Spin conditions in density-matrix bounds: CP⁺, (6e, 7o)

The bond length is set to 1.62 Å. H is the Coulomb Hamiltonian of 6 electrons in the 7 natural orbitals of a CASSCF/cc-pVDZ solution, averaged equally over ³B₂ and ¹B₁, with 7 inner orbitals (5 a₁, 1 b₁, 1 b₂) kept full. This finite model is defined by its integrals in double precision, and its lower bounds say nothing about the continuum.

Orbitals (C2v labels; main atomic weights):
1 (a₁): σ; C 2s 50%, P 3p 40%
2 (b₂): π; C 2p 55%, P 3p 44%
3 (b₁): π; P 3p 54%, C 2p 44%
4 (a₁): σ on C; C 2p 64%, C 2s 26%
5 (b₁): π*; C 2p 55%, P 3p 44%
6 (b₂): π*; P 3p 54%, C 2p 44%
7 (a₁): σ*; P 3p 46%, C 2p 22%

The determinant Φ with occupations |2121000⟩ and unpaired spins up lies at −378.1051 hartree. E is H's lowest triplet eigenvalue, in millihartree (mEh) from there, and −E will be called the correlation energy. How much does each way of imposing the spin tighten the lower bound, and can the bounds order the triplet and the singlet of this H?

Energy bounds are rounded outwards (lower ones down, upper ones up). The gaps and percentages that follow come from the printed numbers.

⟨H⟩ is linear in the one- and two-electron density matrices (the moments), so its minimum under conditions that every state obeys is a lower bound, here certified in interval arithmetic. The minimizing moments are called the optimum. With annihilators a, occupations n = a†a and their total N, ⟨B†B⟩ ≥ 0 for any linear combination B of monomials aa (D), a†a† (Q) or a†a (G). For aaa (T1) or a†aa (T2), the three-electron terms cancel in ⟨B†B + BB†⟩ ≥ 0. T2′ is ⟨B†B + CC†⟩ ≥ 0, where C is of type a†aa and B adds single annihilators to it.

Full CI (150 ³B₂ functions) gives a state Ψ with the leading weights |2121000⟩ 0.895, |2101200⟩ 0.027, |2111100⟩ 0.021, |2011110⟩ 0.018, |1111101⟩ 0.0064, |1112100⟩ 0.0050 and occupations 1.960, 0.973, 1.885, 1.003, 0.117, 0.040, 0.022. Another triplet lies only about 0.83 mEh higher, so an optimum may resemble a mixture of states more than Ψ. Ψ proves E ≤ −96.974 and is numerically exact, so a lower bound's gap to that is its own slack. The lowest singlet (¹B₁, led by |2211000⟩ 0.897, |2011020⟩ 0.028) is at most −57.447, the lowest quintet (⁵B₂, led by |2111100⟩ 0.962, |1012110⟩ 0.0072) is at most 39.1 and the lowest septet (⁷A₁, led by |1111110⟩ 0.996, |0111111⟩ 0.0022) is at most 326.8.

With only ⟨X(N − 6)⟩ = 0, for X = 1 or a†a, every spin is admitted. ⟨X(S_z − 1)⟩ = 0 admits every S ≥ 1. ⟨S²⟩ = 2 on spin-averaged moments admits mixtures, such as 2/3 singlet and 1/3 quintet (2/3×0 + 1/3×6 = 2). Those trial states give 2/3×(−57.447) + 1/3×39.1 ≈ −25.3, which is above E, so this mixture does no harm. One can also fix ⟨S²⟩ together with any S_z of the triplet. In the top component, S_z = 1, which is Ψ's and has 4 ↑ and 2 ↓ electrons, ⟨S₋S₊⟩ = 2 − 1×2 = 0, so ⟨XS₊⟩ = 0 as well.

Lower bounds on E, with gaps over the correlation energy (– was not run):
imposed | moments | DQG | DQG+T1 | DQG+T1+T2′ | seconds | ⟨S²⟩ at DQG
no spin | 209 | −139.5 (44%) | −127.2 (31%) | −104.08 (7.3%) | 0.2/0.3/1.2 | 2.05
S², averaged | 209 | −139.4 (44%) | −124.5 (28%) | −102.93 (6.1%) | 0.2/0.3/1.2 | 2.00
S_z = 1 alone | 503 | −114.87 (18%) | −106.65 (10%) | – | 0.6/1.3 | 2.14
S², S_z = 0 | 503 | −138.2 (43%) | −122.1 (26%) | – | 0.8/1.3 | 2.00
S², S_z = 1, S₊ | 503 | −113.29 (17%) | −106.29 (9.6%) | −98.581 (1.7%) | 0.6/1.3/6.3 | 2.00

The top component closes 62% of the averaged DQG gap.

With S_z = 1 alone, the DQG optimum breaks ⟨XS₊⟩ = 0 for X = a†₂↓a₂↑.
term of XS₊ | Ψ | that optimum
a†₁↑a†₂↓a₂↑a₁↓ | 0.000 | −0.001
n₂↓ − n₂↑n₂↓ | 0.001 | 0.023
a†₂↓a†₃↑a₃↓a₂↑ | −0.003 | 0.016
a†₂↓a†₄↑a₄↓a₂↑ | 0.001 | 0.010
a†₂↓a†₅↑a₅↓a₂↑ | 0.000 | 0.005
a†₂↓a†₆↑a₆↓a₂↑ | 0.000 | −0.003
a†₂↓a†₇↑a₇↓a₂↑ | 0.000 | 0.001
sum | −0.001 (0 before rounding) | 0.051

Even in the top component, the DQG optimum violates T1, for example on orbitals 1 [σ], 2, 3 [π] and 5, 6 [π*]. Take B₁ = a₃↑a₂↑a₁↓ and B₂ = a₆↑a₅↑a₁↓ (braces are anticommutators).
rounded mean of | Ψ | DQG
{B₁†, B₁} = n₁↓n₂↑n₃↑ + (1−n₁↓)(1−n₂↑)(1−n₃↑) = 1 − n₁↓ − n₂↑ − n₃↑ + n₁↓n₂↑ + n₁↓n₃↑ + n₂↑n₃↑ | 0.909 | 0.899
{B₂†, B₂} = n₁↓n₅↑n₆↑ + (1−n₁↓)(1−n₅↑)(1−n₆↑) | 0.010 | 0.002
{B₁†, B₂} = [n₁↓ + (1−n₁↓)]a†₂↑a†₃↑a₆↑a₅↑ = a†₂↑a†₃↑a₆↑a₅↑ | 0.069 | 0.081
In the last column the cross term's size exceeds the Cauchy–Schwarz limit √(0.899×0.002) = 0.042. For B = B₁ − 8B₂, ⟨B†B + BB†⟩ = 0.899 + 64×0.002 − 16×0.081 = −0.269, against 0.445 in Ψ. Alone, this 2×2 block gives E ≥ −113.24, closing 0.3% of the gap.

There too, the DQG optimum violates T2, for example on orbitals 1 [σ], 2 [π], 4 [σ on C] and 6 [π*]. Take B₁ = a†₆↑a₄↑a₂↑ and B₂ = a†₁↓a₄↓a₄↑.
rounded mean of | Ψ | DQG
{B₁†, B₁} = n₂↑n₄↑(1−n₆↑) + (1−n₂↑)(1−n₄↑)n₆↑ = n₆↑ + n₂↑n₄↑ − n₂↑n₆↑ − n₄↑n₆↑ | 0.951 | 0.937
{B₂†, B₂} = (1−n₁↓)n₄↑n₄↓ + n₁↓(1−n₄↑)(1−n₄↓) | 0.014 | 0.004
{B₁†, B₂} = −[n₄↑ + (1−n₄↑)]a†₁↓a†₂↑a₆↑a₄↓ = −a†₁↓a†₂↑a₆↑a₄↓ | 0.072 | 0.087
In the last column the cross term's size exceeds the Cauchy–Schwarz limit √(0.937×0.004) = 0.061. For B = B₁ − 8B₂, ⟨B†B + BB†⟩ = 0.937 + 64×0.004 − 16×0.087 = −0.199, against 0.695 in Ψ. Alone, this 2×2 block gives E ≥ −113.25, closing 0.2% of the gap.

With averaged moments, the DQG optimum violates T1, for example on orbitals 3 [π] and 5 [π*]. For B = a₅↑a₃↓a₃↑, {B†, B} = n₃↑n₃↓n₅↑ + (1−n₃↑)(1−n₃↓)(1−n₅↑) = 1 − n₃↑ − n₃↓ − n₅↑ + n₃↑n₃↓ + n₃↑n₅↑ + n₃↓n₅↑ has the mean 0.003 in the averaged Ψ, but −0.028 in that optimum.

The singlet is bounded with averaged moments and ⟨S²⟩ = 0. With the top component's bounds and the two trial energies, that encloses its height above the triplet.
conditions | singlet ≥ | at least | at most
DQG | −102.1 | −102.1 − (−96.974) = −5.126 | −57.447 − (−113.29) = 55.843
DQG+T1 | −87.1 | −87.1 − (−96.974) = 9.874 | −57.447 − (−106.29) = 48.843
DQG+T1+T2′ | −63.11 | −63.11 − (−96.974) = 33.864 | −57.447 − (−98.581) = 41.134
DQG+T1 proves that the triplet is the lower of the two in these orbitals, and the last rung pins the splitting to a width of 7.270, or 18% of the trial energies' difference.